Tsirelson's bound for a Bell operator with 5 + 3 observables

Hermitian operators Aᵢ on one system and Bⱼ on another all square to 1. Let E₀ be the least mean of H over all such operators and all states. Does the bound for numbers ±1 still hold?
  (a) H = A₁(2B₁ + 2B₂ + 2B₃) + A₂(2B₁ + 2B₃) + A₃(2B₁ + B₃) + A₄(B₂ − B₃) + A₅(2B₂ − B₃)
  (b) H = A₁(B₁ + B₂ + B₃) + A₂(B₁ + B₃) + A₃(B₁ − B₃) + A₄(B₂ − B₃) + A₅(B₂ + B₃)
  (c) H = A₁(2B₁ + B₂ + 2B₃) + A₂(2B₁ − 2B₃) + A₃(B₁ + 2B₃) + A₄(B₂ − B₃) + A₅(B₂ + B₃)
  (d) H = A₁(B₁ + B₂ + B₃) + A₂(B₁ + B₃) + A₃(B₁ − B₃) + A₄(B₂ + B₃) + A₅(B₂ + B₃)

Bounds are rounded outwards (lower ones down, upper ones up). Percentages come from the rounded numbers as printed.

(a) Write H = Σ AᵢCᵢ. With numbers ±1, the best A's give −Σ|Cᵢ|, and B₁ = 1 loses nothing. The signs of the B's give Σ|Cᵢ| = 14 for +++, 8 for ++−, 14 for +−+, 4 for +−−. So classically H ≥ −14.

For operators, with braces for anticommutators,
  C₁² = 12 + 4{B₁, B₂} + 4{B₁, B₃} + 4{B₂, B₃}
  C₂² = 8 + 4{B₁, B₃}
  C₃² = 5 + 2{B₁, B₃}
  C₄² = 2 − {B₂, B₃}
  C₅² = 5 − 2{B₂, B₃}
Weights are chosen roughly in proportion to 1/√⟨Cᵢ²⟩ at a numerical minimum of ⟨H⟩. The anticommutators cancel or fit into squares: W = 2C₁² + 2C₂² + 3C₃² + 6C₄² + 4C₅² = 87 + 8{B₁, B₂} + 22{B₁, B₃} − 6{B₂, B₃} = 136 − [(1/3)(−8B₁ + 3B₂ + 6B₃)² + (1/5)(−6B₁ + 5B₃)² + (7/15)B₁²] ≤ 136. As ⟨AᵢCᵢ⟩² ≤ ⟨Cᵢ²⟩, Cauchy–Schwarz gives ⟨H⟩² ≤ (1/2 + 1/2 + 1/3 + 1/6 + 1/4)·136 = 238, and E₀ ≥ −√238 ≥ −15.4273.

In a singlet, spin components along unit vectors a and b have the mean product −a·b, so an Aᵢ along Cᵢ gives minus its length. With Pauli matrices Z and X, take B₁ = Z, B₂ = (5/13)Z + (12/13)X, B₃ = (12/13)Z − (5/13)X. Then
  C₁ = (60/13)Z + (14/13)X, of length 2√949/13
  C₂ = (50/13)Z − (10/13)X, of length 10√26/13
  C₃ = (38/13)Z − (5/13)X, of length √1469/13
  C₄ = −(7/13)Z + (17/13)X, of length √2
  C₅ = −(2/13)Z + (29/13)X, of length √5
and ⟨H⟩ ≤ −15.2602, which breaks the classical bound.

Hence −15.4273 ≤ E₀ ≤ −15.2602, a gap of 13% of the trial state's violation of the classical bound (15.2602 − 14 = 1.2602).

(b) The signs of the B's give Σ|Cᵢ| = 7 for +++, 5 for ++−, 5 for +−+, 5 for +−−. So classically H ≥ −7.

For operators,
  C₁² = 3 + {B₁, B₂} + {B₁, B₃} + {B₂, B₃}
  C₂² = 2 + {B₁, B₃}
  C₃² = 2 − {B₁, B₃}
  C₄² = 2 − {B₂, B₃}
  C₅² = 2 + {B₂, B₃}
Then W = 2C₁² + 3C₂² + 5C₃² + 5C₄² + 3C₅² = 38 + 2{B₁, B₂} = 42 − [2(B₁ − B₂)²] ≤ 42. So ⟨H⟩² ≤ (1/2 + 1/3 + 1/5 + 1/5 + 1/3)·42 = 329/5, and E₀ ≥ −8.1118.

Take B₁ = Z, B₂ = Z, B₃ = (1/2)Z + (√3/2)X. Then
  C₁ = (5/2)Z + (√3/2)X, of length √7
  C₂ = (3/2)Z + (√3/2)X, of length √3
  C₃ = (1/2)Z − (√3/2)X, of length 1
  C₄ = (1/2)Z − (√3/2)X, of length 1
  C₅ = (3/2)Z + (√3/2)X, of length √3
and ⟨H⟩ = −2 − 2√3 − √7 ≤ −8.1098, which breaks the classical bound.

Hence −8.1118 ≤ E₀ ≤ −8.1098, a gap of 0.18% of the trial state's violation of the classical bound (8.1098 − 7 = 1.1098).

(c) The signs of the B's give Σ|Cᵢ| = 10 for +++, 8 for ++−, 8 for +−+, 8 for +−−. So classically H ≥ −10.

For operators,
  C₁² = 9 + 2{B₁, B₂} + 4{B₁, B₃} + 2{B₂, B₃}
  C₂² = 8 − 4{B₁, B₃}
  C₃² = 5 + 2{B₁, B₃}
  C₄² = 2 − {B₂, B₃}
  C₅² = 2 + {B₂, B₃}
Then W = C₁² + 2C₂² + 2C₃² + 5C₄² + 3C₅² = 51 + 2{B₁, B₂} = 55 − [2(B₁ − B₂)²] ≤ 55. So ⟨H⟩² ≤ (1 + 1/2 + 1/2 + 1/5 + 1/3)·55 = 418/3, and E₀ ≥ −11.8040.

Take B₁ = Z, B₂ = Z, B₃ = (1/2)Z + (√3/2)X. Then
  C₁ = 4Z + √3 X, of length √19
  C₂ = Z − √3 X, of length 2
  C₃ = 2Z + √3 X, of length √7
  C₄ = (1/2)Z − (√3/2)X, of length 1
  C₅ = (3/2)Z + (√3/2)X, of length √3
and ⟨H⟩ = −3 − √3 − √7 − √19 ≤ −11.7367, which breaks the classical bound.

Hence −11.8040 ≤ E₀ ≤ −11.7367, a gap of 3.9% of the trial state's violation of the classical bound (11.7367 − 10 = 1.7367).

(d) The signs of the B's give Σ|Cᵢ| = 9 for +++, 3 for ++−, 3 for +−+, 7 for +−−. So classically H ≥ −9.

For operators,
  C₁² = 3 + {B₁, B₂} + {B₁, B₃} + {B₂, B₃}
  C₂² = 2 + {B₁, B₃}
  C₃² = 2 − {B₁, B₃}
  C₄² = 2 + {B₂, B₃}
  C₅² = 2 + {B₂, B₃}
Then W = 2C₁² + 3C₂² + 6C₃² + 2C₄² + 2C₅² = 32 + 2{B₁, B₂} − {B₁, B₃} + 6{B₂, B₃} = 46 − [(B₁ − 2B₂ + B₃)² + 4(B₂ − B₃)²] ≤ 46. So ⟨H⟩² ≤ (1/2 + 1/3 + 1/6 + 1/2 + 1/2)·46 = 92, and E₀ ≥ −2√23 ≥ −9.5917.

Take B₁ = Z, B₂ = (4/5)Z + (3/5)X, B₃ = (3/5)Z + (4/5)X. Then
  C₁ = (12/5)Z + (7/5)X, of length √193/5
  C₂ = (8/5)Z + (4/5)X, of length 4√5/5
  C₃ = (2/5)Z − (4/5)X, of length 2√5/5
  C₄ = (7/5)Z + (7/5)X, of length 7√2/5
  C₅ = (7/5)Z + (7/5)X, of length 7√2/5
and ⟨H⟩ ≤ −9.4215, which breaks the classical bound.

Hence −9.5917 ≤ E₀ ≤ −9.4215, a gap of 40% of the trial state's violation of the classical bound (9.4215 − 9 = 0.4215).